Weighted clusters for the spin-1/2 Heisenberg model on a modulated triangular lattice, J = (0.8, 0.2, 1, 0.8)

Spins 1/2 sit on an infinite triangular lattice with a periodic pattern of couplings. Its 2D cell has two sites (A, B), and B(0,1) is B shifted by (0,1) cells. Each cell's six bonds form four symmetry classes:
class 1, J₁ = 0.8: A–B, A–B(0,1) (making chains)
class 2, J₂ = 0.2: B–B(0,1) (making chains)
class 3, J₃ = 1: A–B(−1,0), A–B(−1,1) (making chains)
class 4, J₄ = 0.8: A–A(0,1) (making chains)
H = Σ J Sᵢ·Sⱼ counts each bond once, with ħ = 1. Bound the ground-state energy per site, e.

Bounds are rounded outwards (lower ones down, upper ones up). Unless stated otherwise, gaps and percentages come from the printed numbers.

Let c₁, c₂, c₃, c₄ be the means of ⟨S·S⟩ over each class. Then e = 0.8 c₁ + 0.1 c₂ + c₃ + 0.4 c₄. Adding angular momenta shows 2c₁ + 2c₃ ≥ −3/2 on a four-arm star (A, B, B(−1,0), B(0,1), B(−1,1)), c₂ + 2c₃ ≥ −3/4 on a triangle (B, A(1,0), B(0,1)), 2c₃ + c₄ ≥ −3/4 on a triangle (A, A(0,−1), B(−1,0)) and 2c₁ + c₄ ≥ −3/4 on a triangle (A, B, A(0,−1)). Multiplying by 0.2, 0.1, 0.2 and 0.2 and summing gives e ≥ −0.6750.

Any state bounds e from above. These repeat a unit along the given cell vectors, perhaps with commuting or disjoint gates on top, so that interval arithmetic can evaluate them on the infinite lattice.
optimized unit | repeated by | e ≤
ten unentangled spins | (1,0) (0,5) | −0.3260
two spins with 6 commuting gates exp(−iθSᶻSᶻ), one a bond, in local axes | (1,0) (0,1) | −0.4730
one 16-site cluster | (2,−2) (1,3) | −0.4713
one 16-site cluster joined by three 4-site gates | (2,−2) (1,3) | −0.5038

For Anderson's cluster bound, spread one cell's total couplings, 1.6 for c₁, 0.2 for c₂, 2 for c₃ and 0.8 for c₄, over the matching terms in a cluster, to make an operator W. Averaged over its symmetry copies, ⟨W⟩ = 2e in the ground state, so e ≥ λ/2 for its lowest eigenvalue λ. The weights can be tuned, and other terms added with weights that cancel over equivalent places, since neither changes that average. These are five of 46 clusters tried with tuned weights, each the best trade-off of bound and simplicity in its size range, except V, picked as a weaker contrast:
I, B with its six neighbours: B, A, A(0,−1), B(0,1), B(0,−1), A(1,0), A(1,−1)
II, B with its six neighbours and two further sites: B, A, A(0,−1), B(−1,0), A(1,0), A(1,−1), B(1,0), B(0,1), B(0,−1)
III, B with its six neighbours and four further sites: B, A, A(0,−1), B(−1,0), A(1,0), A(1,−1), B(1,0), B(0,1), B(0,−1), B(−1,1), B(−1,−1)
IV, a triangle with seven of its nine neighbours and three further sites: A, B, B(0,1), A(1,0), B(−1,0), B(−1,1), A(−1,0), A(0,1), A(0,−1), A(1,1), A(1,−1), B(1,0), B(1,1)
V, B with its six neighbours and six further sites: B, A, A(0,−1), B(−1,0), A(1,0), A(1,−1), B(1,0), B(0,1), B(0,−1), A(0,1), A(0,−2), B(1,1), B(1,−1)

The table has certified lower bounds on e, with the number of free weights in brackets. The gap is from a row's best bound to the best trial state's energy, relative to that energy's magnitude, 0.5038.
cluster | sites | bonds by class | equal weights | tuned weights | added pair terms | added four-site terms | gap | seconds
I | 7 | 4+2+4+2 | −0.6977 | −0.5596 (3) | none free | −0.5595 (4) | 11% | 0.1
II | 9 | 6+2+6+2 | −0.6312 | −0.5582 (5) | −0.5581 (7) | −0.5579 (10) | 11% | 0.3
III | 11 | 6+4+8+2 | −0.6009 | −0.5496 (7) | −0.5460 (14) | −0.5433 (59) | 7.8% | 3
IV | 13 | 10+3+8+4 | −0.6012 | −0.5435 (10) | −0.5394 (22) | not run | 7.1% | 3
V | 13 | 10+4+6+4 | −0.6155 | −0.5496 (9) | −0.5458 (21) | not run | 8.3% | 3
On IV, tuned weights close 59% of the gap from −0.6012 and added pair terms 4.2%. The 11 sites of III beat the 13 of V by 0.0025.

Number the sites of IV from 1 to 13. Each row's terms share its weight evenly.
for | terms | equal weight | mean in a ground state of that W | tuned weight
c₁ | 1–2, 1–3 | 0.32 | −0.294 | 0.76
c₁ | 2–9, 3–8 | 0.32 | −0.290 | 0.45
c₁ | 4–12, 4–13 | 0.32 | −0.256 | 0.35
c₁ | 5–7, 6–7 | 0.32 | −0.321 | 0.04
c₁ | 10–13, 11–12 | 0.32 | −0.595 | 0
c₂ | 2–3 | 1/15 | 0.126 | 0.04
c₂ | 5–6 | 1/15 | 0.119 | 0.08
c₂ | 12–13 | 1/15 | 0.009 | 0.08
c₃ | 1–5, 1–6 | 0.5 | −0.329 | 0.42
c₃ | 2–4, 3–4 | 0.5 | −0.362 | 0.93
c₃ | 2–11, 3–10 | 0.5 | −0.370 | 0.55
c₃ | 5–9, 6–8 | 0.5 | −0.509 | 0.1
c₄ | 1–8, 1–9 | 0.4 | 0.175 | 0.37
c₄ | 4–10, 4–11 | 0.4 | 0.146 | 0.43
Equal weights let c₁ be −0.595 on 10–13 but −0.256 on the equivalent 4–12. Tuning gives these two terms the weights 0 and 0.18, and both means become −0.323 in a mixture of the tuned W's lowest states. For total Sᶻ = 1/2, 3/2, 5/2, 7/2, 9/2, W's lowest levels are −1.0873, −1.0817, −1.0497, −0.9711, −0.8407, and no other sector goes below the least of them. With these rounded weights, interval Cholesky factorization proves W ≥ −1.0873, so e ≥ −0.5437. The table's −0.5435 comes from a separate certificate, with the weights tuned to seven decimals.

That optimum still tells apart operators that the lattice makes equivalent. Added terms equalize the sets (a), (b) and (c) in turn, each the best of up to four tried, using five of the twelve further free weights.
set | added terms | mean just before its turn | weight
(a) | S·S on 4–5, 4–6 | −0.148 | 0.061
(a) | S·S on 5–11, 6–10 | −0.287 | −0.061
(b) | S·S on 1–12, 1–13 | −0.147 | 0.053
(b) | S·S on 2–7, 3–7 | −0.160 | −0.02
(b) | S·S on 8–13, 9–12 | −0.319 | −0.033
(c) | S·S on 1–4 | 0.194 | 0.125
(c) | S·S on 1–7 | 0.181 | −0.104
(c) | S·S on 8–10, 9–11 | 0.184 | −0.021
The 14 earlier weights are now 0.828, 0.481, 0.291, −0.02, 0.02, 0.043, 0.08, 0.077, 0.427, 0.917, 0.585, 0.071, 0.37, 0.43. With this rounding, W ≥ −1.0792, so e ≥ −0.5396, a gain of 0.0041. With unrounded weights, the three steps bring 60.3%, 30.4% and 9.3% of the gain. The table's −0.5394 comes from a separate certificate, with all 22 free weights tuned to seven decimals.

The best lower bound is the table's entry for IV with added pair terms, whose certificate isn't printed. So −0.5394 ≤ e ≤ −0.5038, which is 0.1778 to 0.2134 below the unentangled state's −0.3260. Diagonalizing 20 sites with periods (2,0) (0,5) gives an uncertified −0.5505, which the lower bound rules out for the infinite lattice.
uncertified mean | optimum of cluster IV | best trial state | difference × coefficient in e
c₁ | −0.3158 | −0.2950 | 0.0166
c₂ | 0.1628 | 0.1727 | 0.0010
c₃ | −0.3615 | −0.3539 | 0.0076
c₄ | 0.1463 | 0.1719 | 0.0102
The last column adds up to 0.0354, which differs from cluster IV's gap of 0.0356 owing to rounding.

Retuning cluster IV, without added terms, at other values of J₂ gives these bounds, beside its uncertified means:
J₂ | e ≥ | c₁ | c₂ | c₃ | c₄
−0.4 | −0.6029 | −0.33 | 0.21 | −0.38 | 0.20
−0.2 | −0.5822 | −0.33 | 0.20 | −0.37 | 0.19
0 | −0.5622 | −0.33 | 0.19 | −0.37 | 0.18
0.4 | −0.5288 | −0.30 | 0.08 | −0.33 | 0.06
0.6 | −0.5266 | −0.27 | −0.04 | −0.29 | −0.02
1 | −0.5868 | −0.09 | −0.54 | −0.10 | −0.36
Used as a trial state at another J₂, the original ground state has energy e + (0.5 c₂)(J₂ − 0.2), which can't be below that row's bound. Since e ≤ −0.5038, J₂ = 0.6 gives c₂ ≥ (−0.5266 + 0.5038)/0.2 ≥ −0.114.